Deep tunnelling of CD₃ in 2,4-difluorotoluene

The CD₃ group of 2,4-difluorotoluene (SMILES Cc1ccc(F)cc1F) turns about its C–C bond. In cm⁻¹, on 2π-periodic functions,

H = −2.75 d²/dφ² + V, V = 239(1 − cos 3φ)/2 − 7(1 − cos 6φ)/2.

V was fitted to MP2/def2-TZVP energies along a relaxed scan, and F = 2.75 comes from the reduced moment of inertia; the rounded numbers define H.

The ground state, of energy E₀, has period 2π/3. The lowest level whose state gains a phase exp(2πi/3) over that angle lies higher by δ. Bound δ without subtracting two energies. All claims are about this model, not about experiment.

Bounds on E₀, δ and the integrals M and R are rounded outwards (lower ones down, upper ones up), but the tabulated q± and ψ± to the nearest. Ratios, percentages and bounds on δ come from the printed numbers.

Put θ = 3φ, let ψ be the ground state, and write M = ∫ψ² dθ and R = ∫ψ⁻² dθ over one period. Write the other state as fψ, with f(θ + 2π) = exp(2πi/3)f(θ). Then δ = min 24.75∫ψ²|f′|²/∫ψ²|f|². Over any period f changes by √3|f|, so by Cauchy–Schwarz 3|f|² ≤ R∫ψ²|f′|², and δ ≥ 74.25/(MR). Since 4·7 < 239, V rises all the way from θ = 0 to π, and ψ falls. Now try f = 1 + (exp(2πi/3) − 1)t, with t(θ) = R⁻¹∫₀^θ ψ⁻². It has |f|² = 1 − 3t(1 − t), and ψ²t ≤ θ/R up to π, so ∫ψ²|f|² ≥ M − 3π²/R and δ ≤ 74.25/(MR − 3π²).

A rough E₀ is enough. With c = cos θ, exp(1.35c) has local energy 67.39312 − 86.0875c + 52.10688c² ≥ 31.8, which is Barta's lower bound. The state cos^6(θ/2) has ⟨c⟩ = 6/7 and energy 24.75·6²/44 + 239/14 − 7·13/(7·8) ≈ 20.25 + 17.07 − 1.63. So 31.8 ≤ E₀ ≤ 35.7.

Start at the barrier top with ψ = 1, ψ′ = 0, and follow ψ″ = qψ, q = (V − E₀)/24.75, into the well. By Sturm's comparison a larger q makes ψ larger. On 6 steps of 30°, use q₊ = (max V − 31.8)/24.75 or q₋ = (min V − 35.7)/24.75, with values of ψ± at each step's end:

θ | V | q₋ | q₊ | ψ₋ | ψ₊
180° to 150° | 239.0 to 221.2 | 7.497 | 8.372 | 2.22 | 2.38
150° to 120° | 221.2 to 174.0 | 5.588 | 7.654 | 7.76 | 9.91
120° to 90° | 174.0 to 112.5 | 3.103 | 5.745 | 22.4 | 37.2
90° to 60° | 112.5 to 54.5 | 0.7596 | 3.261 | 47.1 | 110
60° to 30° | 54.5 to 14.3 | −0.8663 | 0.9172 | 69.2 | 237
30° to 0° | 14.3 to 0.0 | −1.442 | −0.7087 | held | 360

The first entries are cosh(2.738π/6) and cosh(2.893π/6). ψ₋ is held constant from the step on which it would turn down, since the true ψ keeps rising. Integrating exactly, M ≤ 2∫ψ₊² ≤ 136000 and R ≤ 2∫ψ₋⁻² ≤ 0.739, which already proves δ ≥ 0.000738 cm⁻¹. The table refines the steps, and its starred rows use 35.054 ≤ E₀ ≤ 35.055, from 9 plane waves and a Schur complement.

steps | M | R | δ | upper/lower | time
6 | [10200, 136000] | [0.693, 0.739] | [0.000738, 0.0106] | 14 | 1 ms
20 | [26100, 64700] | [0.695, 0.711] | [0.00161, 0.00410] | 2.5 | 2 ms
100 | [34900, 49300] | [0.6977, 0.7062] | [0.00213, 0.00306] | 1.44 | 8 ms
500 | [36900, 46700] | [0.6982, 0.7056] | [0.00225, 0.00289] | 1.28 | 40 ms
2500 | [37300, 46100] | [0.6983, 0.7055] | [0.00228, 0.00286] | 1.25 | 200 ms
2500* | [38640, 38870] | [0.704199, 0.704256] | [0.002712, 0.002732] | 1.0074 | 200 ms
20000* | [38739, 38769] | [0.7042229, 0.7042316] | [0.0027195, 0.0027247] | 1.0019 | 1.5 s

At 2500 steps the rough E₀ accounts for 97% of ln(upper/lower). In the end E₀ is known to 0.001 cm⁻¹ and δ to 5.2×10⁻⁶, or 0.19% of itself; subtraction would need both levels to 8 digits (uncertified, it gives 0.0027211). Half a tunnelling period of the CD₃ group in 2,4-difluorotoluene is about 6.1×10⁻⁹ s. Mathieu's deep-well formula 148.5·√(2/π)·s^(3/4)·exp(−4√s), with s = 239/24.75 ≈ 9.65657 and the term −7(1 − cos 6φ)/2 ignored, gives 0.00259, or 0.952 times the lower bound.

Gaps and ratios use the printed bounds unless stated. Intermediate decimals and uncertified values are each rounded from full precision. The final bounds are the row with 20000 steps, and the worked staircase is the first row.